Raising a lower bound with cutting planes, one fixed square at a time: 7 electrons in 5 orbitals of CCl at 1.59 Å

CCl, with its nuclei 1.59 Å apart along z. We keep 7 electrons in 5 localized ROHF/cc-pVDZ orbitals of the doublet, and freeze the other 16. Filled in the mean field: 1 = px(Cl), 2 = py(Cl), 3 = s(C). Half filled: 4 = px(C). Empty: 5 = py(C).

Let a_p and b_p remove an up and a down electron from orbital p, and E_pq = a_p†a_q + b_p†b_q. Then H = Σ h_pq E_pq + ½ Σ (pq|rs) (E_pq E_rs − δ_qr E_ps) is defined by these rounded integrals, with h_pq = h_qp and (pq|rs) = (qp|rs) = (rs|pq). Any others are set to zero. That can drop small repulsion integrals, apart from their mean field, which we add to h. With that and the rounding, this H is only a model of the active space. Energies are in millihartree.
h11 = −2784, h22 = −2792, h33 = −2787, h44 = −2597, h55 = −2630, h14 = −95, h25 = −59
(11|11) = 509, (11|22) = 450, (11|33) = 273, (11|44) = 333, (11|55) = 324, (22|22) = 496, (22|33) = 282, (22|44) = 326, (22|55) = 348, (33|33) = 621, (33|44) = 521, (33|55) = 539, (44|44) = 534, (44|55) = 497, (55|55) = 567
(12|12) = 26, (13|13) = 6, (14|14) = 46, (15|15) = 5, (23|23) = 8, (24|24) = 5, (25|25) = 56, (34|34) = 93, (35|35) = 97, (45|45) = 26
(11|14) = −50, (11|25) = −50, (22|14) = −33, (22|25) = −57, (33|14) = 79, (33|25) = 87, (44|14) = 70, (44|25) = 63, (55|14) = 61, (55|25) = 78
(12|15) = −7, (12|24) = −5, (12|45) = 8, (13|34) = 21, (14|25) = 40, (15|24) = 5, (15|45) = 5, (23|35) = 26, (24|45) = 7

E₀ is the lowest energy of this finite-basis H for 7 electrons with total spin 1/2. ⟨H⟩ is linear in the moments γ_pq = ⟨E_pq⟩ and Γ(pq|rs) = ⟨E_pq E_rs⟩ − δ_qr γ_ps, the spin-free one- and two-electron reduced density matrices (RDMs). As H is real, we can take the state to be real, with γ_pq = γ_qp and Γ(pq|rs) = Γ(rs|pq) = Γ(qp|sr). Minimizing ⟨H⟩ over all values of the moments that meet a chosen set of necessary conditions is a semidefinite program, and gives a lower bound (the variational 2-RDM method, or bootstrap).

Our operators are the excitations E_pq, the triplet excitations M_pq = √6 b_p†a_q, the singlet pairs S_pq = b_q a_p + b_p a_q, the triplet pairs T_pq = √6 a_q a_p, the hole pairs S† and T†, and c_p = √2 a_p and c†. The square roots only clear fractions. Averaging a state over all directions of its spin leaves γ and Γ unchanged, so we always do so, for trial states too. Then γ and Γ determine the averages of our operators' products, through ⟨a_p†a_q⟩ = γ_pq/2, ⟨a_p†b_r†b_s a_q⟩ = [2Γ(pq|rs) + Γ(ps|rq)]/6 and ⟨a_p†a_r†a_s a_q⟩ = [Γ(pq|rs) − Γ(ps|rq)]/6, and the same with a and b exchanged.

The N-representability conditions that we impose are:
- Sum rules, two for the number of electrons and one for the total spin: Σ γ_pp = 7, Σ_r Γ(pq|rr) = 6γ_pq and Σ Γ(pq|qp) = −12.
- The square O†O has ⟨O†O⟩ ≥ 0 for every real combination O of the operators in a chosen basis, so that their moment matrix ⟨A†B⟩ is positive semidefinite. It has a block for each type of operator, and the constant 1 counts as type E. Complete blocks give the P (S, T), Q (S†, T†) and G (E, M) conditions.

For a cubic operator O, the three-body terms cancel in the anticommutator {O†, O} = O†O + OO†, which we take as its square. So ⟨{O†, O}⟩ ≥ 0 is one more condition on the same moments (Erdahl). Cubic operators in the basis get blocks of their own, with entries ⟨{A†, B}⟩. The blocks Ec and Ma hold the products E_pq c_r (spin 1/2) and M_pq a_r (spin 3/2), and if complete they give the T2 condition. Sc and Ta hold S_pq c_r (spin 1/2) and T_pq a_r (spin 3/2), and give T1. Not all are independent, as S_pq c_r + S_qr c_p + S_rp c_q = 0.

This H is small enough to diagonalize, so we do that first. To make a trial state, we take the main kets of the exact lowest state, and optimize and round their amplitudes. This trial state, which we don't normalize, gives an upper bound. In its kets, pq creates the singlet pair a_p†b_q† + a_q†b_p†, pp creates a_p†b_p†, and a lone p creates a_p†.
ψ = 500|11 22 33 4⟩ − 71|11 22 55 4⟩ − 26|11 33 55 4⟩ + 17|25 33 44 1⟩ − 12|11 24 33 5⟩ − 6|22 33 44 1⟩ − 6|33 44 55 1⟩ + 3|11 25 33 4⟩ − 3|12 33 44 5⟩ + 3|22 33 55 1⟩ + 3|22 44 55 1⟩
Its energy is U ≈ −11560.920, and its correlation energy, counted from its first ket, is 20. The orbitals hold 2.00, 1.99, 1.96, 1.00 and 0.05 electrons. By the gap we mean U minus the lower bound, and by a gain or loss a rise or fall of the lower bound. We also use E₀ to judge our progress and decide when to stop.

We start with every linear and quadratic operator in the basis. The bound is then −11562.861.

Instead of enlarging the basis, we now add cutting planes: single conditions ⟨{O†, O}⟩ ≥ 0, in which O has up to 5 terms with fixed coefficients. The most violated cut on a few operators is the lowest eigenvector of their moment matrix at the minimizer. We also try 1 − θ times that matrix plus θ times the trial state's, which favours an O that nearly annihilates ψ. The eigenvectors are scaled and rounded to integers.

If the square averages to −v at the minimizer and to s in ψ, then moving the minimizer a fraction v/(v + s) of the way to ψ satisfies the cut. So its gain has the ceiling gap × v/(v + s). At each step we search the cubic operators for small sets that give a violated cut, and shortlist up to ten by cheap estimates that use ψ. We make their cuts for θ = 0, 0.5, 0.8 and 0.95, and discard any that the minimizer satisfies. We try the rest by solving again, and keep the best. Those that we show or work through are picked afterwards: the winner, and a random sample that favours cuts from the same set. Choices are made before rounding, and ties or very near ties are broken arbitrarily. Gains, losses and computed bounds follow from the rounded gaps, so a very small gain or loss shows as zero. Moments, matrix entries, weights and other diagnostics are each rounded from unrounded values, so they can disagree in the last digits, or show as zero when small. Numbers are computed in floating point unless they are called proved. Proved bounds are rounded outwards, and the windows between them come from the printed numbers, as do percentages. By the minimizer we mean the optimal moments, taken near their analytic centre if they aren't unique.

The dual solution is a certificate: it writes ⟨H⟩ as the bound plus nonnegative terms, such as weighted squares. A term's slack is its value in ψ, so the slacks add up to the gap and show where the bound, or ψ, falls short. In a tight certificate, an operator's square can therefore have a large weight only if the operator nearly annihilates ψ. A certificate's split into squares isn't unique, so squares that we quote in different places can come from different splits.

Step 1. The gap is 1.941. We try 12 cuts, and show 4.
Slack in each block or other part of the certificate, leaving out any that rounds to zero: E 0.13, M 0.32, S 0.04, S† 1.21, T† 0.24.
The minimizer has Γ(34|43) = −0.999 (−0.983 in ψ; coefficient 93 in ⟨H⟩, counting every term with this moment) and Γ(33|44) = 1.953 (1.967 in ψ). For A = E34c3 and B = E33c4,
⟨{A†, A}⟩ = 2γ33 − Γ(33|33) + Γ(33|44) + 2Γ(34|43) = 1.908
⟨{A†, B}⟩ = −γ33 − Γ(33|33) = −3.906, ⟨{B†, B}⟩ = 2γ33 + 2Γ(33|33) = 7.81
In ψ, these entries are 1.961; −3.921, 7.84.
θ | O | ⟨{O†, O}⟩ | in ψ | ceiling | gain
0 | 2A + B | −0.18 | 0 | 1.94 | 1.233
0.8 | 40 M32a5 + 21 M23a5 − 5 M52a3 − M43a4 | −7.5 | 4.9 | 1.17 | 0.081
0.8 | M32a3 + M33a5 | −0.0058 | 0 | 1.94 | 0.068
0 | 40 M32a3 − M42a4 | −2.9 | 3.0 | 0.95 | 0.034
We keep the square of 2 E34c3 + E33c4. To see why E34c3 and E33c4 go together, note that E34c3|11 22 33 4⟩ = −0.5 E33c4|11 22 33 4⟩. So this ket of ψ is annihilated by E34c3 + 0.5 E33c4. Its square averages to 0 in ψ, against 2.0 for E34c3 alone.

Step 2. The gap is 0.708. We try 20 cuts, and show 7.
Slack by part: E 0.20, M 0.15, S 0.04, S† 0.09, T† 0.23.
Terms with most slack, taking at most one from each block: the square of T25† − 0.1 T14† with weight 100 has 0.19; the square of E15 + 0.72 E24 + 0.28 E12 − 0.2 E21 + … with weight 26 has 0.15; the square of M25 − 0.7 M33 + 0.48 M14 − 0.23 M55 + … with weight 28 has 0.13.
The minimizer has Γ(24|42) = −0.987 (−0.995 in ψ; coefficient 5 in ⟨H⟩) and Γ(12|24) = −0.006 (−0.010 in ψ; coefficient −10 in ⟨H⟩). For A = M22a4, B = M21a2, C = M54a5 and D = M52a4,
⟨{A†, A}⟩ = 3γ22 − 3Γ(22|22) − Γ(22|44) − 2Γ(24|42) = −0.0007
⟨{A†, B}⟩ = 2Γ(12|24) + Γ(14|22) = 0.0103, ⟨{B†, B}⟩ = 3γ22 − Γ(11|22) − 2Γ(12|21) − 3Γ(22|22) = 0.013
⟨{A†, C}⟩ = Γ(22|55) + 2Γ(25|52) = 0.0058, ⟨{B†, C}⟩ = 0, ⟨{C†, C}⟩ = 3γ55 − Γ(44|55) − 2Γ(45|54) − 3Γ(55|55) = 0.0231
⟨{A†, D}⟩ = 3γ25 − 3Γ(22|25) − Γ(24|45) − 2Γ(25|44) = 0.035, ⟨{B†, D}⟩ = Γ(12|54) + 2Γ(14|52) = 0.007, ⟨{C†, D}⟩ = Γ(24|45) − Γ(25|44) + 3Γ(25|55) = −0.15, ⟨{D†, D}⟩ = 3γ55 + Γ(22|44) − 2Γ(22|55) − Γ(24|42) − Γ(25|52) − 2Γ(44|55) − Γ(45|54) = 2.94
In ψ, these entries are 0.00836; 0.00333, 0.0112; 0.0090, 0, 0.0134; −0.016, 0.006, −0.0896, 2.93.
θ | O | ⟨{O†, O}⟩ | in ψ | ceiling | gain
0 | 24A − 11B − 8C − D | −6.0 | 4.2 | 0.42 | 0.056
0.5 | 31A − 15C − 14B − D | −11 | 3.4 | 0.54 | 0.056
0.8 | 38A − 25C − 14B − D | −13 | 1.8 | 0.62 | 0.027
0.95 | 40A − 31C − 13B − D | −11 | 1.2 | 0.64 | 0.013
0.95 | M21a2 − M22a4 | −0.0082 | 0.013 | 0.274 | 0.023
0.5 | 33 M32a5 + 14 M23a5 − 4 M52a3 − M43a4 | −3.6 | 3.3 | 0.37 | 0.038
0.5 | 7 S55c2 + 4 S44c2 + S33c2 | −0.70 | 0.21 | 0.54 | 0.035
We keep the square of 24 M22a4 − 11 M21a2 − 8 M54a5 − M52a4.

Step 3. The gap is 0.652. We try 15 cuts, and show 5.
The minimizer has γ55 = 0.055 (0.049 in ψ). For A = S55c2 and B = S33c2,
⟨{A†, A}⟩ = 8 − 4γ22 − 8γ55 + 4Γ(22|55) + 4Γ(55|55) = 0.1490
⟨{A†, B}⟩ = 4Γ(35|35) = −1.100, ⟨{B†, B}⟩ = 8 − 4γ22 − 8γ33 + 4Γ(22|33) + 4Γ(33|33) = 7.80
In ψ, these entries are 0.1576; −1.106, 7.80.
θ | O | ⟨{O†, O}⟩ | in ψ | ceiling | gain
0 | 7A + B | −0.30 | 0.038 | 0.58 | 0.003
0.95 | 25 E32c5 + 25 E35c2 − 13 E14c3 − 4 E52c3 + 2 E55c3 | −2.1 | 1.1 | 0.43 | 0.050
0 | 17 M22a5 + 12 M33a5 + 4 M11a5 − M42a4 | −0.85 | 1.5 | 0.236 | 0.024
0 | 34 M22a4 + 24 M33a4 − 18 M21a2 − 11 M54a5 − M52a4 | −4.0 | 6.4 | 0.251 | 0.030
0 | 23 S44c1 + 20 S55c1 + 3 S33c1 + S22c1 | −6.5 | 7.6 | 0.30 | 0.019
We keep the square of 25 E32c5 + 25 E35c2 − 13 E14c3 − 4 E52c3 + 2 E55c3. Since E14c3 puts an electron into the nearly full px(Cl), and its adjoint puts an electron into the nearly full s(C), both nearly annihilate ψ, and its square averages to only 0.045 there.

Step 4. The gap is 0.602. We try 18 cuts, and show 6.
The minimizer has γ55 = 0.0523 (0.0491 in ψ) and Γ(45|45) = −0.004 (0.000 in ψ; coefficient 26 in ⟨H⟩). For A = S55c2, B = S44c2 and C = S33c2,
⟨{A†, A}⟩ = 8 − 4γ22 − 8γ55 + 4Γ(22|55) + 4Γ(55|55) = 0.15577
⟨{A†, B}⟩ = 4Γ(45|45) = −0.0158, ⟨{B†, B}⟩ = 8 − 4γ22 − 8γ44 + 4Γ(22|44) + 4Γ(44|44) = 0.0108
⟨{A†, C}⟩ = 4Γ(35|35) = −1.0995, ⟨{B†, C}⟩ = 4Γ(34|34) = 0.0022, ⟨{C†, C}⟩ = 8 − 4γ22 − 8γ33 + 4Γ(22|33) + 4Γ(33|33) = 7.798
In ψ, these entries are 0.15755; −0.00056, 0.0123; −1.10612, 0.0003, 7.804.
θ | O | ⟨{O†, O}⟩ | in ψ | ceiling | gain
0 | 7A + 5B + C | −0.78 | 0.31 | 0.43 | 0.032
0.5 | 7A + 4B + C | −0.66 | 0.21 | 0.46 | 0.033
0.8 | 7A + 2B + C | −0.35 | 0.073 | 0.50 | 0.015
0.95 | 7A + C + B | −0.17 | 0.043 | 0.48 | 0.002
0.8 | 37 M22a4 − 28 M54a5 − 13 M21a2 + 8 M12a5 − M52a4 | −4.8 | 1.3 | 0.47 | 0.008
0 | 19 M22a5 − M42a4 | −0.19 | 1.5 | 0.068 | 0.006
We keep the square of 7 S55c2 + 4 S44c2 + S33c2. Note that S55c2|11 22 55 4⟩ = S33c2|11 22 33 4⟩. These kets have amplitudes −71 and 500 in ψ, so they cancel in S55c2 + 0.14 S33c2. Its square averages to 0.0008 in ψ, against 0.16 for S55c2 alone.

Step 5. The gap is 0.569. We try 17 cuts, and show 6.
The minimizer has Γ(24|45) = −0.09 (−0.05 in ψ; coefficient 14 in ⟨H⟩). For A = M22a5 and B = M42a4,
⟨{A†, A}⟩ = 3γ22 − 3Γ(22|22) − Γ(22|55) − 2Γ(25|52) = 0.00658
⟨{A†, B}⟩ = −2Γ(24|45) − Γ(25|44) = 0.1456, ⟨{B†, B}⟩ = 3γ44 − Γ(22|44) − 2Γ(24|42) − 3Γ(44|44) = 2.98
In ψ, these entries are 0.0036; 0.074, 2.99.
θ | O | ⟨{O†, O}⟩ | in ψ | ceiling | gain
0 | 20A − B | −0.21 | 1.5 | 0.070 | 0.008
0.5 | 25A − B | −0.19 | 1.5 | 0.064 | 0.004
0.95 | 33 M52a5 − 8 M12a4 − M44a5 | −6.6 | 1.6 | 0.46 | 0.003
0 | 18 M22a4 − 18 M54a5 + 11 M12a5 + M24a5 − M52a4 | −2.4 | 2.4 | 0.285 | 0.014
0.5 | 27 M31a5 − 9 M23a4 − 4 M51a3 + 3 M21a3 − 3 M32a4 | −1.3 | 1.0 | 0.32 | 0.012
0.95 | 20 M31a5 − 6 M23a4 − 3 M51a3 − 2 M32a4 | −0.46 | 0.54 | 0.262 | 0.008
We keep the square of 18 M22a4 − 18 M54a5 + 11 M12a5 + M24a5 − M52a4. Since M12a5 puts an electron into the nearly full px(Cl), and its adjoint puts an electron into the nearly full py(Cl), both nearly annihilate ψ, and its square averages to only 0.0019 there.

Step 6. The gap is 0.555. We try 11 cuts, and show 4.
The minimizer has Γ(13|34) = −0.0111 (−0.0096 in ψ; coefficient 42 in ⟨H⟩). For A = M31a3 and B = M33a4,
⟨{A†, A}⟩ = 3γ33 − Γ(11|33) − 2Γ(13|31) − 3Γ(33|33) = 0.0001
⟨{A†, B}⟩ = 2Γ(13|34) + Γ(14|33) = −0.0014, ⟨{B†, B}⟩ = 3γ33 − 3Γ(33|33) − Γ(33|44) − 2Γ(34|43) = 0.0004
In ψ, these entries are 0; 0, 0.
θ | O | ⟨{O†, O}⟩ | in ψ | ceiling | gain
0 | A + B | −0.0023 | 0 | 0.56 | 0.014
0 | 18 M22a5 + 8 M33a5 − 4 M12a4 + M41a5 − M42a4 | −0.84 | 1.3 | 0.218 | 0.022
0 | 17 M22a5 + 10 M33a5 − 4 M12a4 − M42a4 | −0.67 | 1.4 | 0.180 | 0.012
0.8 | 7 S55c2 + S33c2 | −0.31 | 0.038 | 0.49 | 0.000
We keep the square of 18 M22a5 + 8 M33a5 − 4 M12a4 + M41a5 − M42a4. Note that M22a5|11 24 33 5⟩ = −M42a4|11 22 33 4⟩. These kets have amplitudes −12 and 500 in ψ, so they cancel in M22a5 − 0.024 M42a4. Its square averages to 0.0018 in ψ, against 0.0036 for M22a5 alone.

Step 7. The gap is 0.533. We try 22 cuts, and show 7.
The minimizer has Γ(24|45) = −0.086 (−0.052 in ψ; coefficient 14 in ⟨H⟩) and Γ(22|55) = 0.089 (0.083 in ψ). For A = M22a5, B = M11a5, C = M41a5 and D = M42a4,
⟨{A†, A}⟩ = 3γ22 − 3Γ(22|22) − Γ(22|55) − 2Γ(25|52) = 0.00640
⟨{A†, B}⟩ = −Γ(11|22) − 2Γ(12|21) = −0.0032, ⟨{B†, B}⟩ = 3γ11 − 3Γ(11|11) − Γ(11|55) − 2Γ(15|51) = 0.012
⟨{A†, C}⟩ = −2Γ(12|24) − Γ(14|22) = −0.0072, ⟨{B†, C}⟩ = 3γ14 − 3Γ(11|14) − 2Γ(14|55) − Γ(15|54) = 0.004, ⟨{C†, C}⟩ = 3γ44 − 2Γ(11|44) + Γ(11|55) − Γ(14|41) − Γ(15|51) − 2Γ(44|55) − Γ(45|54) = 0.081
⟨{A†, D}⟩ = −2Γ(24|45) − Γ(25|44) = 0.1334, ⟨{B†, D}⟩ = 0, ⟨{C†, D}⟩ = Γ(12|54) − Γ(14|52) = −0.006, ⟨{D†, D}⟩ = 3γ44 − Γ(22|44) − 2Γ(24|42) − 3Γ(44|44) = 2.98
In ψ, these entries are 0.00357; −0.0014, 0.010; −0.0033, 0.003, 0.075; 0.0737, 0, −0.006, 2.99.
θ | O | ⟨{O†, O}⟩ | in ψ | ceiling | gain
0 | 22A + 5B + 2C − D | −0.40 | 1.5 | 0.112 | 0.022
0.5 | 27A + 5B + 2C − D | −0.47 | 1.5 | 0.127 | 0.015
0.8 | 31A + 5B + C − D | −0.15 | 1.6 | 0.046 | 0.001
0.95 | 21 M31a5 − 6 M23a4 − 3 M51a3 + 2 M21a3 − 2 M32a4 | −0.66 | 0.55 | 0.291 | 0.006
0.8 | 37 M21a5 − 2 M51a2 − M22a4 − M41a4 | −0.61 | 1.5 | 0.154 | 0.002
0.95 | 36 M21a5 − 17 M22a4 + 13 M54a5 − 2 M51a2 − M41a4 | −1.2 | 1.2 | 0.267 | 0.004
0 | 20 M21a5 − M41a4 − M51a2 | −0.35 | 1.2 | 0.120 | 0.006
We keep the square of 22 M22a5 + 5 M11a5 + 2 M41a5 − M42a4.

Step 8. The gap is 0.511. We try 15 cuts, and show 5.
Terms with most slack: the square of M22a5 + 0.23 M11a5 + 0.09 M41a5 − 0.05 M42a4 with weight 43 has 0.13; the square of T25† − 0.33 T14† with weight 41 has 0.09; the square of E15 + 0.41 E24 + 0.21 E12 + 0.08 E45 + … with weight 31 has 0.06.
The minimizer has Γ(22|55) = 0.088 (0.083 in ψ) and Γ(24|45) = −0.084 (−0.052 in ψ; coefficient 14 in ⟨H⟩). For A = M21a5, B = M41a4 and C = M51a2,
⟨{A†, A}⟩ = 3γ22 − 2Γ(11|22) + Γ(11|55) − Γ(12|21) − Γ(15|51) − 2Γ(22|55) − Γ(25|52) = 0.0210
⟨{A†, B}⟩ = −2Γ(24|45) − Γ(25|44) = 0.129, ⟨{B†, B}⟩ = 3γ44 − Γ(11|44) − 2Γ(14|41) − 3Γ(44|44) = 2.99
⟨{A†, C}⟩ = −3Γ(25|25) = 0.311, ⟨{B†, C}⟩ = −2Γ(24|45) − Γ(25|44) = 0.13, ⟨{C†, C}⟩ = 3γ55 + Γ(11|22) − 2Γ(11|55) − Γ(12|21) − Γ(15|51) − 2Γ(22|55) − Γ(25|52) = 5.83
In ψ, these entries are 0.0183; 0.074, 2.99; 0.303, 0.07, 5.84.
θ | O | ⟨{O†, O}⟩ | in ψ | ceiling | gain
0 | 20A − B − C | −0.12 | 1.2 | 0.046 | 0.001
0 | 14 M31a5 − 5 M23a4 + 2 M21a3 − 2 M32a4 − 2 M51a3 | −0.40 | 0.31 | 0.288 | 0.009
0.8 | 37 M21a5 − 2 M51a2 − M22a4 − M41a4 | −0.075 | 1.5 | 0.024 | 0.000
0.95 | 36 M21a5 − 17 M22a4 + 14 M54a5 − 2 M51a2 − M41a4 | −0.54 | 1.2 | 0.159 | 0.001
0.8 | 40 S55c2 + 6 S33c2 + S14c2 | −8.2 | 2.2 | 0.40 | 0.002
We keep the square of 14 M31a5 − 5 M23a4 + 2 M21a3 − 2 M32a4 − 2 M51a3. Note that M31a5|11 22 55 4⟩ = −M51a3|11 22 33 4⟩. These kets have amplitudes −71 and 500 in ψ, so they cancel in M31a5 − 0.14 M51a3. Its square averages to 0.0053 in ψ, against 0.12 for M31a5 alone.

Step 9. The gap is 0.502. We try 10 cuts, and show 4.
The minimizer has Γ(13|34) = −0.0125 (−0.0096 in ψ; coefficient 42 in ⟨H⟩). For A = M31a3 and B = M33a4,
⟨{A†, A}⟩ = 3γ33 − Γ(11|33) − 2Γ(13|31) − 3Γ(33|33) = 0
⟨{A†, B}⟩ = 2Γ(13|34) + Γ(14|33) = −0.0008, ⟨{B†, B}⟩ = 3γ33 − 3Γ(33|33) − Γ(33|44) − 2Γ(34|43) = 0.0001
In ψ, these entries are 0; 0, 0.
θ | O | ⟨{O†, O}⟩ | in ψ | ceiling | gain
0 | A + B | −0.0015 | 0 | 0.50 | 0.005
0.95 | 2 E35c3 + E33c5 | −0.0014 | 0 | 0.50 | 0.004
0 | 40 M12a5 + 16 M22a4 − 11 M54a5 − M52a4 | −0.90 | 4.0 | 0.092 | 0.003
0.5 | 40 M12a5 + 11 M22a4 − 11 M54a5 − M52a4 | −1.1 | 3.8 | 0.113 | 0.003
We keep the square of M31a3 + M33a4.

Step 10. The gap is 0.497. We try 14 cuts, and show 6.
Slack by part: E 0.09, M 0.06, S† 0.03, T† 0.11, cuts 0.21.
The minimizer has Γ(11|55) = 0.105 (0.095 in ψ). For A = M12a5, B = M54a5, C = M22a4 and D = M52a4,
⟨{A†, A}⟩ = 3γ11 − 2Γ(11|22) − 2Γ(11|55) − Γ(12|21) − Γ(15|51) + Γ(22|55) − Γ(25|52) = 0.00053
⟨{A†, B}⟩ = −Γ(12|45) − 2Γ(15|42) = 0.00082, ⟨{B†, B}⟩ = 3γ55 − Γ(44|55) − 2Γ(45|54) − 3Γ(55|55) = 0.0258
⟨{A†, C}⟩ = −2Γ(12|45) − Γ(15|42) = 0.00082, ⟨{B†, C}⟩ = Γ(22|55) + 2Γ(25|52) = 0.0095, ⟨{C†, C}⟩ = 3γ22 − 3Γ(22|22) − Γ(22|44) − 2Γ(24|42) = 0.0067
⟨{A†, D}⟩ = −3Γ(15|45) = 0.0447, ⟨{B†, D}⟩ = Γ(24|45) − Γ(25|44) + 3Γ(25|55) = −0.133, ⟨{C†, D}⟩ = 3γ25 − 3Γ(22|25) − Γ(24|45) − 2Γ(25|44) = 0.004, ⟨{D†, D}⟩ = 3γ55 + Γ(22|44) − 2Γ(22|55) − Γ(24|42) − Γ(25|52) − 2Γ(44|55) − Γ(45|54) = 2.92
In ψ, these entries are 0.00189; −0.00053, 0.0134; −0.0001, 0.0090, 0.0084; 0.0175, −0.090, −0.016, 2.93.
θ | O | ⟨{O†, O}⟩ | in ψ | ceiling | gain
0 | 33A − 8B + 7C − D | −0.78 | 3.1 | 0.100 | 0.006
0.5 | 39A + 12C − 11B − D | −1.1 | 3.7 | 0.114 | 0.006
0.95 | 12 E15c2 − 6 E12c5 + 2 E45c2 − E13c3 + E42c5 | −0.057 | 0.25 | 0.092 | 0.001
0 | 40 M12a5 + 20 M22a4 − 20 M54a5 + M24a5 − M52a4 | −2.0 | 4.3 | 0.158 | 0.003
0.5 | 40 M12a5 − 4 M54a5 − M52a4 | −0.73 | 4.2 | 0.074 | 0.003
0.8 | 21 S55c2 + 11 S44c5 + 3 S33c2 + S14c2 | −4.5 | 0.50 | 0.45 | 0.003
We keep the square of 39 M12a5 + 12 M22a4 − 11 M54a5 − M52a4.

Step 11. The gap is 0.491. We try 14 cuts, and show 6.
The minimizer has γ55 = 0.057 (0.049 in ψ). For A = S55c2, B = S44c5, C = S33c2 and D = S14c2,
⟨{A†, A}⟩ = 8 − 4γ22 − 8γ55 + 4Γ(22|55) + 4Γ(55|55) = 0.15187
⟨{A†, B}⟩ = −4Γ(24|54) = −0.0023, ⟨{B†, B}⟩ = 8 − 8γ44 − 4γ55 + 4Γ(44|44) + 4Γ(44|55) = 0.0273
⟨{A†, C}⟩ = 4Γ(35|35) = −1.10014, ⟨{B†, C}⟩ = 0, ⟨{C†, C}⟩ = 8 − 4γ22 − 8γ33 + 4Γ(22|33) + 4Γ(33|33) = 7.7977
⟨{A†, D}⟩ = 4Γ(15|45) = −0.058, ⟨{B†, D}⟩ = 2Γ(14|25) = −0.1564, ⟨{C†, D}⟩ = 4Γ(13|43) = 0.009, ⟨{D†, D}⟩ = 4 − 2γ11 − 2γ22 − 2γ44 + Γ(11|22) + 2Γ(11|44) + 2Γ(14|41) + Γ(22|44) = 1.98
In ψ, these entries are 0.15755; 0.0017, 0.0123; −1.1061, 0, 7.804; −0.0234, −0.143, 0.003, 1.99.
θ | O | ⟨{O†, O}⟩ | in ψ | ceiling | gain
0 | 21A + 6B + 3C + D | −3.3 | 0.53 | 0.42 | 0.002
0.8 | 28A + 7B + 4C + D | −5.6 | 0.59 | 0.44 | 0.002
0.95 | 40A + 6C + 4B + D | −8.5 | 1.8 | 0.41 | 0.001
0 | 40 M22a5 + 9 M11a5 − 8 M52a5 − 2 M42a4 | −0.13 | 6.0 | 0.010 | 0.000
0 | 40 M21a5 − 2 M41a4 − 2 M51a2 + M24a5 | −0.49 | 5.0 | 0.044 | 0.001
0 | 40 M21a5 − 6 M51a5 − 2 M41a4 − 2 M51a2 + M24a5 | −1.8 | 4.0 | 0.152 | 0.012
We keep the square of 40 M21a5 − 6 M51a5 − 2 M41a4 − 2 M51a2 + M24a5. Note that M21a5|11 33 55 4⟩ = −M51a2|11 22 33 4⟩. These kets have amplitudes −26 and 500 in ψ, so they cancel in M21a5 − 0.052 M51a2. Its square averages to 0.0026 in ψ, against 0.018 for M21a5 alone.

Step 12, showing only what we keep:
step | gap | θ | O | ⟨{O†, O}⟩ | in ψ | ceiling | gain
12 | 0.479 | 0.5 | 9 E15c2 − 4 E12c5 + 2 E45c2 − E13c3 + E42c5 | −0.12 | 0.16 | 0.205 | 0.008

With 12 cuts, the bound is −11561.391 and the gap is 0.471. We stop here, because our limited search finds no candidate that gains much, though a wider one might. These are the cuts' weights in the final certificate, and what each is now worth:
step | gain when added | weight now | loss if removed now
1 | 1.233 | 10 | 1.249
2 | 0.056 | 0 | 0.000
3 | 0.050 | 0.051 | 0.068
4 | 0.033 | 0.054 | 0.032
5 | 0.014 | 0 | 0.000
6 | 0.022 | 0 | 0.000
7 | 0.022 | 0.055 | 0.014
8 | 0.009 | 0.025 | 0.003
9 | 0.005 | 9.0 | 0.009
10 | 0.006 | 0.0084 | 0.006
11 | 0.012 | 0.016 | 0.018
12 | 0.008 | 0.11 | 0.008
Putting the cuts' terms into the basis instead (38 more operators), so that the solver can choose the coefficients, leaves a gap of 0.401.

For comparison, we can always take the most violated cut that we find, with θ = 0. To offset the factors √6, we divide the violations in blocks Ma and Ta by 1.5 before comparing them. That gives these cuts and gaps: 2 S34c5 − S35c4 → 1.319; 17 S34c5 − 14 S45c3 − 2 S24c3 − S12c3 → 1.307; 2 E34c3 + E33c4 → 0.703; 7 S55c2 + 4 S44c2 + S33c2 → 0.664; 18 E54c5 + 8 E55c4 + E24c5 + E52c4 → 0.651; 7 S55c2 + S33c2 → 0.633; 29 S45c3 + 6 S15c3 + 2 S24c3 + S12c3 → 0.616; 7 S55c2 − 3 S44c5 + S33c2 → 0.614; 30 M22a4 − 16 M21a2 − 13 M54a5 − M52a4 → 0.599; 7 S55c2 + 2 S44c2 + S33c2 − S44c5 → 0.597. After as many cuts, the search above had 0.491.

Completing every cubic block would leave a gap of 0.149.

The sum-of-squares certificate for the conditions that we chose, rounded to rational numbers and verified in exact arithmetic, proves E₀ ≥ −11561.392.

With the trial state, we have proved −11561.392 ≤ E₀ ≤ −11560.920, a window of 0.472, or 2.4% of ψ's correlation energy. Our earlier diagonalization gave E₀ ≈ −11560.937, so the lower bound is off by 0.455 and the upper by 0.017.